Weighted clusters for the spin-1 Heisenberg model on a five-coordinated tetragonal net, J = (1, −1)

Spins 1 sit on an infinite five-coordinated tetragonal net. Its 3D cell has four sites (A1 to A4), and A3(0,0,1) is A3 shifted by (0,0,1) cells. Each cell's ten bonds form two symmetry classes:
class 1, J₁ = 1: A1–A3, A1–A3(0,0,1), A1–A4, A1–A4(1,0,0), A2–A3, A2–A3(0,1,0), A2–A4, A2–A4(1,1,−1) (making a connected net)
class 2, J₂ = −1: A1–A2, A3–A4(1,0,−1) (making dimers)
H = Σ J Sᵢ·Sⱼ counts each bond once, with ħ = 1. Bound the ground-state energy per site, e.

Bounds are rounded outwards (lower ones down, upper ones up), and a tiny safety margin can shift even round values. Gaps and percentages come from the printed numbers.

Let c₁, c₂ be the means of ⟨S·S⟩ over each class. Then e = 2c₁ − 0.5 c₂. Adding angular momenta shows −c₂ ≥ −1 on a bond and 4c₁ ≥ −5 on a four-arm star (A1, A3, A4, A3(0,0,1), A4(1,0,0)). Multiplying by 0.5 and 0.5 and summing gives e ≥ −3.0000.

Any state bounds e from above. These repeat a unit along the given cell vectors, perhaps with commuting or disjoint gates on top, so that interval arithmetic can evaluate them on the infinite lattice.
optimized unit | repeated by | e ≤
four unentangled spins | (1,0,0) (0,1,0) (0,0,1) | −2.5 + 10⁻⁶
four spins with 10 commuting gates exp(−iθSᶻSᶻ), one a bond, in local axes | (1,0,0) (0,1,0) (0,0,1) | −2.7351
two 10-site clusters | (2,0,−1) (1,1,1) (0,1,−1) | −2.6486
two 10-site clusters joined by five 3-site gates | (2,0,−1) (1,1,1) (0,1,−1) | −2.7158

For Anderson's cluster bound, spread one cell's total couplings, 8 for c₁ and −2 for c₂, over the matching terms in a cluster, to make an operator W. Averaged over its symmetry copies, ⟨W⟩ = 4e in the ground state, so e ≥ λ/4 for its lowest eigenvalue λ. The weights can be tuned, and other terms added with weights that cancel over equivalent places, since neither changes that average. These are six of 44 clusters tried with tuned weights, each the best trade-off of bound and simplicity in its size range, except V, picked as a weaker contrast:
I, a class-1 bond with two of its seven neighbours: A1, A3, A2, A2(0,−1,0)
II, A1 with four of its five neighbours: A1, A3(0,0,1), A4(1,0,0), A3, A4
III, A1 with four of its five neighbours and two further sites: A1, A3(0,0,1), A4(1,0,0), A3, A4, A3(−1,0,1), A4(1,0,−1)
IV, a class-2 bond with its six neighbours: A1, A2, A3, A4, A3(0,1,0), A3(0,0,1), A4(1,0,0), A4(1,1,−1)
V, a class-2 bond with four of its six neighbours and two further sites: A1, A2, A3(0,1,0), A3(0,0,1), A4(1,0,0), A4(1,1,−1), A1(0,1,−1), A2(0,−1,1)
VI, a class-2 bond with its six neighbours and two further sites: A1, A2, A3, A4, A3(−1,0,1), A4(1,0,−1), A3(0,1,0), A3(0,0,1), A4(1,0,0), A4(1,1,−1)

The table has certified lower bounds on e, with the number of free weights in brackets. The gap is from a row's best bound to the best trial state's energy, relative to that energy's magnitude, 2.7351.
cluster | sites | bonds by class | equal weights | tuned weights | added pair terms | added four-site terms | gap | seconds
I | 4 | 3+1 | −3.1667 | −3.1667 (2) | −3.1667 (4) | none free | 16% | <0.1
II | 5 | 4+1 | −3.0001 | −3.0001 (1) | −3.0001 (2) | none free | 9.7% | 0.1
III | 7 | 4+3 | −2.9821 | −2.9637 (2) | −2.9637 (4) | none free | 8.4% | 0.2
IV | 8 | 8+3 | −2.9515 | −2.9092 (2) | −2.9091 (4) | none free | 6.4% | 0.5
V | 8 | 8+3 | −3.3815 | −3.1650 (2) | −3.1638 (4) | none free | 16% | 0.7
VI | 10 | 8+5 | −2.9405 | −2.9008 (3) | −2.8854 (8) | not run | 5.5% | 15
On VI, tuned weights close 19% of the gap from −2.9405 and added pair terms 7.5%. The 7 sites of III beat the 8 of V by 0.2001.

Number the sites of IV from 1 to 8. Each row's terms share its weight evenly.
for | terms | equal weight | mean in a ground state of that W | tuned weight
c₁ | 1–3, 1–4, 2–3, 2–4 | 4 | −1.229 | 3.5
c₁ | 1–6, 1–7, 2–5, 2–8 | 4 | −1.241 | 4.5
c₂ | 1–2 | −2/3 | 0.890 | −3.1
c₂ | 5–8, 6–7 | −4/3 | 1.000 | 1.1
Equal weights let c₂ be 0.890 on 1–2 but 1.000 on the equivalent 5–8. Tuning gives these two terms the weights −3.1 and 0.55, and both means become 0.955 in a mixture of the tuned W's lowest states. For total Sᶻ = 2, 3, 4, 5, 6, W's lowest levels are −11.6380, −11.6380, −11.6380, −8.2302, −4.1632, and no other sector goes below the least of them. With these rounded weights, interval Cholesky factorization proves W ≥ −11.6380, so e ≥ −2.9095. The table's −2.9092 comes from a separate certificate, with the weights tuned to seven decimals.

The best lower bound is the table's entry for VI with added pair terms, whose certificate isn't printed. So −2.8854 ≤ e ≤ −2.7351, which is 0.2351 to 0.3854 below the unentangled state's −2.5. Quantum Monte Carlo on 864 sites at temperature 1/20 gives an uncertified −2.7744 ± 0.0006, 74% of the way from the lower bound to the upper.
uncertified mean | optimum of cluster VI | best trial state | difference × coefficient in e
c₁ | −1.2092 | −1.1308 | 0.1568
c₂ | 0.9339 | 0.9470 | −0.0066
The last column adds up to 0.1502, which differs from cluster VI's gap of 0.1503 owing to rounding.

Retuning cluster IV, without added terms, at other values of J₂ gives these bounds, beside its uncertified means:
J₂ | e ≥ | c₁ | c₂
−1.75 | −3.2703 | −1.21 | 0.97
−1.5 | −3.1493 | −1.21 | 0.97
−1.25 | −3.0289 | −1.21 | 0.96
−0.75 | −2.7904 | −1.22 | 0.95
−0.5 | −2.6727 | −1.22 | 0.94
0 | −2.4424 | −1.22 | 0.90
Used as a trial state at another J₂, the original ground state has energy e + (0.5 c₂)(J₂ + 1), which can't be below that row's bound. Since e ≤ −2.7351, J₂ = 0 gives c₂ ≥ (−2.4424 + 2.7351)/0.5 ≥ 0.585.